Casimir bounds for Fe₇Mn₇ as a 14-site fragment of the kagome lattice

Sites 1, 2, 5, 8, 11, 13, 14 are Fe³⁺ (s = 5/2); sites 3, 4, 6, 7, 9, 10, 12 are Mn²⁺ (s = 5/2). H = Σ J Sᵢ·Sⱼ over 18 bonds (model values, cm⁻¹):
J = 20 on 4–5, 5–6, 6–8, 8–12, 10–11, 11–12
J = 10 on 1–2, 2–3, 5–8, 8–11, 9–13, 13–14
J = 4 on 3–4, 3–7, 4–7, 7–9, 7–10, 9–10
Bound E₀, the lowest of its 7.8×10¹⁰ energies, by splitting H into solvable pieces.

Bounds, including those in the coupled state's steps, are rounded outwards (lower ones down, upper ones up). Gaps, the slack and its shares come from the printed numbers.

If H is a sum of pieces, E₀ is at least the sum of their lowest eigenvalues. S(A) sums the spins on the sites A, so S(A)² = Σ s(s+1) + 2Σ Sᵢ·Sⱼ. Two such spins of sizes a and b, coupled to c (written a ⊗ b → c), have S(A)·S(B) = [c(c+1) − a(a+1) − b(b+1)]/2. Images are under (1 14)(2 13)(3 9)(4 10)(5 11)(6 12).

Minimizing each bond, E₀ ≥ −6×10×(5/2)×(5/2 + 1) − 6×4×(5/2)×(5/2 + 1) − 6×20×(5/2)×(5/2 + 1) = −1785. That would need S₇·S(3,4,9,10) = −4×8.75 = −35, below its minimum −27.5.

A star is a site with some of its neighbours. A linear program shares the couplings among stars:
  4 S₄·S(3,5,7) ≥ −4×(5/2)×(15/2 + 1) = −85; likewise S₁₀·S(7,9,11)
  10 S₅·S(4,6,8) ≥ −10×(5/2)×(15/2 + 1) = −212.5; likewise S₁₁·S(8,10,12)
  10 S₂·S(1,3) ≥ −10×(5/2)×(5 + 1) = −150; likewise S₁₃·S(9,14)
  6 S₅·S(4,6) ≥ −6×(5/2)×(5 + 1) = −90; likewise S₁₁·S(10,12)
  4 S₆·S(5,8) ≥ −4×(5/2)×(5 + 1) = −60; likewise S₁₂·S(8,11)
  4 S₇·S(3,9) ≥ −4×(5/2)×(5 + 1) = −60
  16 S₈·S(6,12) ≥ −16×(5/2)×(5 + 1) = −240
Pairs in several pieces get their full J: 10 + 6 + 4 = 20 on 4–5, 5–6; 16 + 4 = 20 on 6–8 (and pairs equivalent by symmetry). So E₀ ≥ −2×85 − 2×212.5 − 2×150 − 2×90 − 2×60 − 60 − 240 = −1495. No weights do better: ⟨Sᵢ·Sⱼ⟩ = −8.75 on 1–2, 13–14; −6.25 on 2–3, 4–7, 5–8, 7–10, 8–11, 9–13; −7.5 on 3–4, 3–7, 4–5, 5–6, 6–8, 7–9, 8–12, 9–10, 10–11, 11–12 obeys all such inequalities at this energy. But it makes S(3,4,7)² = 26.25 + 2×(−2×7.5 − 6.25) = −16.25, below its minimum 0.75.

Adding triangles:
  10 S₂·S(1,3) ≥ −10×(5/2)×(5 + 1) = −150; likewise S₁₃·S(9,14)
  2 S(3,4,7)² ≥ 2×(1/2)×(3/2) = 1.5; likewise S(7,9,10)²
  10 S₅·S(4,6) ≥ −10×(5/2)×(5 + 1) = −150; likewise S₁₁·S(10,12)
  5 S(5,6,8)² ≥ 5×(1/2)×(3/2) = 3.75; likewise S(8,11,12)²
  10 S₈·S(6,12) ≥ −10×(5/2)×(5 + 1) = −150
  10 S₄·S₅ ≥ −10×(5/2)×(5/2 + 1) = −87.5; likewise S₁₀·S₁₁
Pairs in several pieces get their full J: 2×10 = 20 on 4–5, 5–6, 6–8 (and pairs equivalent by symmetry). Subtract the squares' s(s+1) terms, 42×8.75 = 367.5. So E₀ ≥ −2×150 + 2×1.5 − 2×150 + 2×3.75 − 150 − 2×87.5 − 367.5 = −1282.

S(A)², S(B)² and S(A)·S(B) commute, so mixed pieces are solvable too, bonded or not:
  −3.6 S(3,7)·S(4,5) + 0.2 S(3,7)² + 6.2 S(4,5)² is least at 0 ⊗ 0 → 0: −3.6×0 + 0.2×0 + 6.2×0 = 0 [2 images]
  7.6 S₄·S(3,5,7) + 1.8 S(3,5,7)² is least at 5/2 ⊗ 9/2 → 2: 7.6×(−13.75) + 1.8×24.75 = −59.95 [2 images]
  10 S₂·S(1,3) ≥ −10×(5/2)×(5 + 1) = −150; likewise S₁₃·S(9,14)
  20 S₆·S(5,8) + 5 S(5,8)² is least at 5/2 ⊗ 5 → 5/2: 20×(−15) + 5×30 = −150 [2 images]
Pairs in several pieces get their full J: 7.6 − 3.6 = 4 on 3–4, 4–7; 3.6 − 3.6 = 0 on 3–5, 5–7; 3.6 + 0.4 = 4 on 3–7; 12.4 + 7.6 = 20 on 4–5 (and pairs equivalent by symmetry). Subtract the squares' s(s+1) terms, 56.4×8.75 = 493.5. So E₀ ≥ −2×59.95 − 2×150 − 2×150 − 493.5 = −1213.4.

Any state's mean energy bounds E₀ from above. A collinear state with 2, 5, 7, 8, 11, 13 down frustrates 3–4, 5–8, 8–11, 9–10 and gives −6×125 − 4×62.5 − 4×25 + 2×25 + 2×62.5 = −925. In a coupled state Sᵢ acts as gᵢS(A) (projection theorem), with g = 1 at first. Joining A to B adds the energy K times the product S(A)·S(B), where K = Σ J gᵢgⱼ over the bonds between them:
  Align S(1,3) to 5: g = 1/2.
  Align S(4,6) to 5: g = 1/2.
  Align S(9,14) to 5: g = 1/2.
  Align S(10,12) to 5: g = 1/2.
  S(4,6) with S₅, 5 ⊗ 5/2 → 5/2: product (8.75 − 30 − 8.75)/2 = −15, K = 2×20×(1/2) = 20, energy −300; g scales by (30 − 15)/8.75 = 12/7 and −5/7.
  S(10,12) with S₁₁, 5 ⊗ 5/2 → 5/2: product (8.75 − 30 − 8.75)/2 = −15, K = 2×20×(1/2) = 20, energy −300; g scales by (30 − 15)/8.75 = 12/7 and −5/7.
  S(4,5,6) with S(10,11,12), 5/2 ⊗ 5/2 → 5: product (30 − 8.75 − 8.75)/2 = 6.25, K = 0, energy 0; g scales by 1/2 and 1/2.
  S(1,3) with S₂, 5 ⊗ 5/2 → 5/2: product (8.75 − 30 − 8.75)/2 = −15, K = 2×10×(1/2) = 10, energy −150; g scales by (30 − 15)/8.75 = 12/7 and −5/7.
  S(4,5,6,10,11,12) with S₈, 5 ⊗ 5/2 → 5/2: product (8.75 − 30 − 8.75)/2 = −15, K = 2×10×(−5/14) + 2×20×(3/7) = 10, energy −150; g scales by (30 − 15)/8.75 = 12/7 and −5/7.
  S(9,14) with S₁₃, 5 ⊗ 5/2 → 5/2: product (8.75 − 30 − 8.75)/2 = −15, K = 2×10×(1/2) = 10, energy −150; g scales by (30 − 15)/8.75 = 12/7 and −5/7.
  S(1,2,3) with S(9,13,14), 5/2 ⊗ 5/2 → 5: product (30 − 8.75 − 8.75)/2 = 6.25, K = 0, energy 0; g scales by 1/2 and 1/2.
  S(4,5,6,8,10,11,12) with S₇, 5/2 ⊗ 5/2 → 3: product (12 − 8.75 − 8.75)/2 = −2.75, K = 2×4×(36/49) = 288/49, energy −792/49; g scales by 1/2 and 1/2.
  S(1,2,3,9,13,14) with S(4…8,10,11,12), 5 ⊗ 3 → 2: product (6 − 30 − 12)/2 = −18, K = 2×4×(18/49)×(3/7) + 2×4×(3/7)×(1/2) = 1020/343, energy < −53.5.
So E₀ ≤ −2×300 − 3×150 − 792/49 − 53.5 < −1119.6, with S = 2.

method | certified E₀ | relative gap to −1153.0
18 bonds | ≥ −1785.0 | 55%
+ 50 stars | ≥ −1495.0 | 30%
+ 4 triangles | ≥ −1282.0 | 11%
8 pieces as above | ≥ −1213.4 | 5.2%
SDP, ⟨O†O⟩ ≥ 0 for O linear in the spins (49 moments, <0.1 s) | ≥ −1330.1 | 15%
SDP, O quadratic (2177 moments, 5 s) | ≥ −1160.0 | 0.61%
collinear | ≤ −925.0 | 20%
coupled | ≤ −1119.6 | 2.9%
matrix-product state (80 multiplets kept, S = 2, 6 s) | ≤ −1153.0 | 0

Uncertified ⟨Sᵢ·Sⱼ⟩, averaged over images, in the matrix-product state (coupled state in brackets): −7.65 (−7.50) on 1–2, −7.26 (−7.50) on 2–3, −3.17 (−2.83) on 3–4, −4.41 (−3.86) on 3–7, −7.84 (−7.50) on 4–5, −2.39 (−2.02) on 4–7, −6.56 (−7.50) on 5–6, 4.42 (5.36) on 5–8, −7.18 (−6.43) on 6–8. The last split's slack, −1153 + 1213.4 = 60.4, divides among its pieces by how far their means in that state (from unrounded correlations) exceed their minima:
piece | mean | minimum | share with images
−3.6 S(3,7)·S(4,5) + 0.2 S(3,7)² + 6.2 S(4,5)² | 16.5 | 0 | 55%
20 S₆·S(5,8) + 5 S(5,8)² | −143.1 | −150 | 23%
7.6 S₄·S(3,5,7) + 1.8 S(3,5,7)² | −54.0 | −59.95 | 20%
10 S₂·S(1,3) | −149.15 | −150 | 3%
Rounding makes the shares total 101%.